A one-dimensional cluster ABCD with contact forces

The real line holds one particle A of mass 2, one particle B of mass 5, one particle C of mass 5 and one particle D of mass 2. H = Σpᵢ²/2mᵢ + Σgᵢⱼδ(xᵢ − xⱼ) over six pairs (ħ = 1), where g(AB) = −1, g(AC) = −1, g(AD) = 1, g(BC) = 1, g(BD) = −2 and g(CD) = −3. Is ABCD stable, and where is the bottom E of its spectrum?

Decimal bounds are rounded outwards (lower ones down, upper ones up). Percentages come from the printed bounds.

A pair of reduced mass μ has the cusp exp(−κ|x|), with κ = −μg: κ(AB) = 1 × 10/7 = 10/7, κ(AC) = 1 × 10/7 = 10/7, κ(AD) = −1 × 1 = −1, κ(BC) = −1 × 5/2 = −5/2, κ(BD) = 2 × 10/7 = 20/7 and κ(CD) = 3 × 10/7 = 30/7. So AB is bound at −½ × 10/7 × 1 = −5/7, AC is bound at −½ × 10/7 × 1 = −5/7, BD is bound at −½ × 20/7 × 2 = −20/7 and CD is bound at −½ × 30/7 × 3 = −45/7.

Hall–Post: the internal kinetic energy is the sum of the pairs' relative ones with weights (mᵢ + mⱼ)/14, and each weight divides that pair's energy. Dropping the AD and BC repulsion leaves E ≥ −(5/7)/(1/2) − (5/7)/(1/2) − (20/7)/(1/2) − (45/7)/(1/2) = −150/7 ≥ −21.4286.

Barta: E is at least the least Hψ/ψ of any positive ψ. The product ψ of the six cusps cancels every δ, and decays in each gap at the rate a = Σκ of the pairs spanning it. With vᵢ = −∂ᵢ ln ψ/mᵢ, the twelve orderings up to reflection have
ordering | a | v | Hψ/ψ = −Σ½mv² | probability
ABCD | 13/7, 11/14, 43/7 | −13/14, 3/14, −15/14, 43/14 | −2603/196 | 0.1115
ABDC | 13/7, 11/14, 45/14 | −13/14, 3/14, −17/14, 9/14 | −683/196 | 0.2130
ACBD | 13/7, 31/14, 43/7 | −13/14, −1/14, −11/14, 43/14 | −2323/196 | 0.0395
ACDB | 13/7, 31/14, 25/14 | −13/14, −1/14, 3/14, 5/14 | −243/196 | 0.1361
ADBC | 13/7, 10, 45/14 | −13/14, −57/14, 19/14, 9/14 | −4523/196 | 0.0167
ADCB | 13/7, 10, 25/14 | −13/14, −57/14, 23/14, 5/14 | −4803/196 | 0.0301
BACD | 25/14, 11/14, 43/7 | −5/14, 1/2, −15/14, 43/14 | −2523/196 | 0.1159
BADC | 25/14, 11/14, 45/14 | −5/14, 1/2, −17/14, 9/14 | −603/196 | 0.2215
BCAD | 25/14, 10, 43/7 | −5/14, −23/14, 27/14, 43/14 | −3963/196 | 0.0091
BDAC | 25/14, 31/14, 45/14 | −5/14, −3/14, −1/2, 9/14 | −323/196 | 0.0786
CABD | 45/14, 31/14, 43/7 | −9/14, 1/2, −11/14, 43/14 | −2403/196 | 0.0229
CBAD | 45/14, 10, 43/7 | −9/14, −19/14, 27/14, 43/14 | −3683/196 | 0.0051
The least value, in ADCB, proves E ≥ −4803/196 ≥ −24.5052. The probabilities go as 1/Πa, and averaging with their unrounded values gives E ≤ −6.8469.

The v need not be a gradient. Squaring ∂ᵢ + mᵢvᵢ proves E ≥ −max Σ½mv² whenever the separation speeds of two neighbours, before and after their exchange, add up to at least −2g: 2 for AB, 2 for AC, −2 for AD, −2 for BC, 4 for BD and 6 for CD. The optimum rounds to this, with v reversed and negated in mirror images.
ordering | v | Σ½mv²
ABCD | −0.68, 0.12, −0.95, 2.75 | 10.31715
ABDC | −1.14, −0.9, −0.68, 1.62 | 10.348
ACBD | −0.65, 0.03, −0.9, 2.81 | 10.34585
ACDB | −1.17, −1.23, 1, 1.29 | 10.3114
ADBC | −0.26, −2.7, 1.08, 0.1 | 10.2986
ADCB | −0.36, −2.66, 1.11, 0.09 | 10.3057
BACD | −0.81, 0.39, −0.48, 2.82 | 10.32075
BADC | −1.15, 0.61, −1.28, 1.42 | 10.35775
BCAD | −0.17, −1.25, 1.62, 1.92 | 10.2893
BDAC | −1.23, −0.38, −0.49, 1.57 | 10.329
CABD | −0.91, 0.41, −0.36, 2.79 | 10.34645
CBAD | −0.26, −1.18, 1.59, 2.03 | 10.299
In ABCD, for instance, AB has 0.8 + 1.2 = 2 with BACD, BC has −1.07 − 0.93 = −2 with ACBD and CD has 3.7 + 2.3 = 6 with ABDC. Hence E ≥ −10.35775.

For an upper bound, let the rate in a gap depend freely on the two groups that it separates: a = 1.9 for A–BCD, 3.7 for B–ACD, 5.3 for C–ABD, 5.8 for D–ABC, 2.9 for AB–CD, 4.9 for AC–BD and 8.5 for AD–BC.
ordering | probability, rounded to sum to 1 | v | Σ½mv² | contacts Σga
ABCD | 0.1553 | −0.95, −0.2, −0.58, 2.9 | 10.25 | −1.9 + 2.9 − 17.4 = −16.4
ABDC | 0.1699 | −0.95, −0.2, −1.2, 1.06 | 5.252 | −1.9 − 5.8 − 15.9 = −23.6
ACBD | 0.0919 | −0.95, −0.6, −0.18, 2.9 | 10.29 | −1.9 + 4.9 − 11.6 = −8.6
ACDB | 0.1441 | −0.95, −0.6, 0.6, 0.74 | 3.532 | −1.9 − 14.7 − 7.4 = −24
ADBC | 0.0580 | −0.95, −3.3, 0.64, 1.06 | 15.63 | 1.9 − 17 + 5.3 = −9.8
ADCB | 0.0831 | −0.95, −3.3, 0.96, 0.74 | 15.47 | 1.9 − 25.5 + 3.7 = −19.9
BACD | 0.0797 | −0.74, 0.4, −0.58, 2.9 | 10.78 | −3.7 − 2.9 − 17.4 = −24
BADC | 0.0873 | −0.74, 0.4, −1.2, 1.06 | 5.778 | −3.7 + 2.9 − 15.9 = −16.7
BCAD | 0.0272 | −0.74, −0.96, 1.35, 2.9 | 13.91 | 3.7 − 8.5 + 5.8 = 1
BDAC | 0.0516 | −0.74, −0.6, −0.2, 1.06 | 4.578 | −7.4 + 4.9 − 5.3 = −7.8
CABD | 0.0329 | −1.06, 0.2, −0.18, 2.9 | 11.34 | −5.3 − 4.9 − 11.6 = −21.8
CBAD | 0.0190 | −1.06, −0.64, 1.35, 2.9 | 14.07 | 5.3 − 8.5 + 5.8 = 2.6
The unrounded entries give E ≤ −8.6923, and sums of 3, 8 and 24 such functions give −8.8721, −9.0127 and −9.0918 (0.63 s).

Against E ≤ −9.0918, relative gaps are 136% for Hall–Post, 170% for Barta and 14% for the unrounded v, whose bound is −10.3218 (20 ms). Dropping the AD repulsion lowers that to −11.483. Dropping the BC repulsion lowers that to −11.686.

The same bound on the fragments gives thresholds of at least −9.6394 for A + BCD, −50/7 for AB + CD, at least −6.5094 for B + ACD, −25/7 for AC + BD, at least −3.0218 for C + ABD, at least −1.5048 for D + ABC and 0 for AD + BC. The upper bound is not below the value for A + BCD, so stability is left open.